Pairing of 31 active spin-½ atoms in shells of a 2:1 prolate trap: quasi-spin bounds

Above one frozen level, the model keeps six levels at ε = 0, 1, 2, 3, 4, 5 (in model units), with room for 1, 3, 3, 6, 6, 10 time-reversed pairs. Of the 31 spin-½ atoms, one in level 2 stays unpaired (seniority 1), and its fixed energy 1 is left out. With p_j pairs in level j, and S₊ = Σ S_j₊ creating a pair in any state,
H = 2 p₂ + 4 p₃ + 6 p₄ + 8 p₅ + 10 p₆ − G S₊S₋, G = 0.5.
Bound the lowest energy E in this sector.

Bounds are rounded outwards (lower ones down, upper ones up), and the terms that go into them to the safe side. Gaps come from the printed numbers, unless stated otherwise.

Blocking leaves Ω = 1, 2, 3, 6, 6, 10 places for 15 pairs. The levels are quasi-spins 1/2, 1, 3/2, 3, 3, 5, with S_j₊S_j₋ = p_j(Ω_j − p_j + 1). The Fermi sea p = (1, 2, 3, 6, 3, 0) gives E ≤ 76 − 0.5·(1·1 + 2·1 + 3·1 + 6·1 + 3·4) = 64. The total quasi-spin is ≤ 14, so its Casimir gives S₊S₋ ≤ 15·14 = 210 and E ≥ 76 − 0.5·210 = −29. The state φ that attains 210 fills each level to 15/28, and has energy (15/28)·200 − 105 ≤ 2.2.

Cauchy–Schwarz. Here the hole ordering S₊S₋ = S₋S₊ + 2 does better. With weights w = 0.05, 0.09, 0.11, 0.2, 0.21, 0.34 of sum 1, S₋S₊ ≤ Σ S_j₋S_j₊/w_j, so H ≥ Σ f_j(p_j) − 1 with convex f_j:
f₁ = −(0.5/0.05)(p + 1)(1 − p), increments 10.0
f₂ = 2 p − (0.5/0.09)(p + 1)(2 − p), increments 2.0, 13.1
f₃ = 4 p − (0.5/0.11)(p + 1)(3 − p), increments −0.5, 8.5, 17.6
f₄ = 6 p − (0.5/0.2)(p + 1)(6 − p), increments −4.0, 1.0, 6.0, 11.0, 16.0, 21.0
f₅ = 8 p − (0.5/0.21)(p + 1)(6 − p), increments −1.5, 3.2, 8.0, 12.8, 17.5, 22.3
f₆ = 10 p − (0.5/0.34)(p + 1)(10 − p), increments −1.8, 1.2, 4.1, 7.1, …, 24.7
The 15 smallest increments end at 10.0 (next: 11.0) and give p = (1, 1, 2, 3, 3, 5), so E ≥ 0 − 9.12 − 5.64 − 12 − 4.58 + 5.88 − 1 ≥ −26.5.

Schur complement. The state φ draws 15 of 28 places without replacement, so its energy variance is (15·13/27)·[1656/28 − (200/28)²] ≤ 58.67. Orthogonal to φ the quasi-spin is ≤ 13, so S₊S₋ ≤ 14·13 and H ≥ 76 − 0.5·182 = −15. With φ's energy rounded down, the lower root of (2.14 − E)(−15 − E) = 58.67 gives E ≥ −18.0.

Two-level pieces. Write H as a sum of five pieces, each with one step of the spectrum and a share of G, so that E is at least the sum of their minima. With q pairs above level k, a piece is tridiagonal in q, for two quasi-spins that Perron–Frobenius makes maximal.
k | piece | quasi-spins | q | lowest ≥
1 | 2 q − 0.01 S₊S₋ | 1/2, 27/2 | 14 to 15 | 26.02
2 | 2 q − 0.075 S₊S₋ | 3/2, 25/2 | 12 to 15 | 9.94
3 | 2 q − 0.115 S₊S₋ | 3, 11 | 9 to 15 | −2.00
4 | 2 q − 0.15 S₊S₋ | 6, 8 | 3 to 15 | −16.04
5 | 2 q − 0.15 S₊S₋ | 9, 5 | 0 to 10 | −22.38
Piece 1 has diagonal (26.03, 28.05) and off-diagonal −0.01·(√195). Shifted by −26.02, its pivots are 0.0100, 0.080 > 0.
Piece 2 has diagonal (11.175, 13.025, 15.175, 17.625) and off-diagonal −0.075·(√507, √672, √495). Shifted by −9.94, its pivots are 1.24, 0.776, 0.363, 0.0049 > 0.
Piece 3 has diagonal (2.82, 3.9, 5.44, 7.44, 9.9, 12.82, 16.2) and off-diagonal −0.115·(√780, √1320, √1584, √1560, √1260, √720). Shifted by 2.00, its pivots are 4.82, 3.76, 2.80, 1.95, 1.32, 2.22, 14 > 0.
Summing all five, E ≥ −4.46.

Barta. No off-diagonal element of H is positive, so E is at least the least local energy Hψ/ψ of any ψ > 0. With the amplitude Π x_j^p_j on each placement of the 15 pairs, Hψ/ψ = Σ 2ε_j p_j − G[15 + (Σ p_j/x_j)(Σ (Ω_j − p_j) x_j)]. For x = 1, 0.91, 0.81, 0.71, 0.62, 0.53, the five lowest of the 1,058 fillings p and the highest are
(0, 0, 0, 0, 5, 10): 140 − 0.5·(15 + 26.933·10.13) ≥ −3.92
(1, 0, 0, 0, 4, 10): 132 − 0.5·(15 + 26.32·9.75) ≥ −3.81
(1, 2, 3, 6, 3, 0): 76 − 0.5·(15 + 20.191·7.16) ≥ −3.79
(1, 2, 3, 6, 2, 1): 78 − 0.5·(15 + 20.465·7.25) ≥ −3.69
(0, 0, 0, 1, 4, 10): 138 − 0.5·(15 + 26.728·10.04) ≥ −3.68
(0, 0, 1, 6, 6, 2): 108 − 0.5·(15 + 23.137·8.68) ≥ 0.08
So E ≥ −3.92.

The projected BCS state (S₁₊ + 0.88 S₂₊ + 0.77 S₃₊ + 0.67 S₄₊ + 0.58 S₅₊ + 0.5 S₆₊)¹⁵|blocked⟩/15! has a squared norm of about 29.8, the t¹⁵ coefficient of (1 + t) (1 + 0.7744 t)² (1 + 0.5929 t)³ (1 + 0.4489 t)⁶ (1 + 0.3364 t)⁶ (1 + 0.25 t)¹⁰. It has ⟨p⟩ ≈ 0.762, 1.42, 1.95, 3.50, 3.05, 4.32 and, from unrounded values, Σ 2ε_j⟨p_j⟩ ≤ 99.2191 and ⟨S₊S₋⟩ ≥ 202.283, so E ≤ 99.2191 − 0.5·202.283 ≤ −1.922. Barta's least and greatest local energies Hψ/ψ for a converged ψ > 0 (1,058 components, 50 ms) give −1.924 ≤ E ≤ −1.923, with ⟨p⟩ ≈ 0.762, 1.42, 1.95, 3.49, 3.04, 4.32. That upper bound is a gain of 65.923 on the sea, of which this projected state misses 0.0015%.

The column G = 0.5 gives the gap from each lower bound above to −1.923, as a share of that gain. The other two use their own gains, and retuned, unrounded bounds.
method | G = 0.125 | G = 0.5 | G = 2 | time
Casimir | 316% | 41% | 8.8% | <1 ms
Cauchy–Schwarz | 55% | 37% | 33% | 0.1 s
Schur | 289% | 24% | 0.33% | <1 ms
two-level pieces | 60% | 3.8% | 0.22% | 0.1 s
Barta | 54% | 3.0% | 0.16% | 50 ms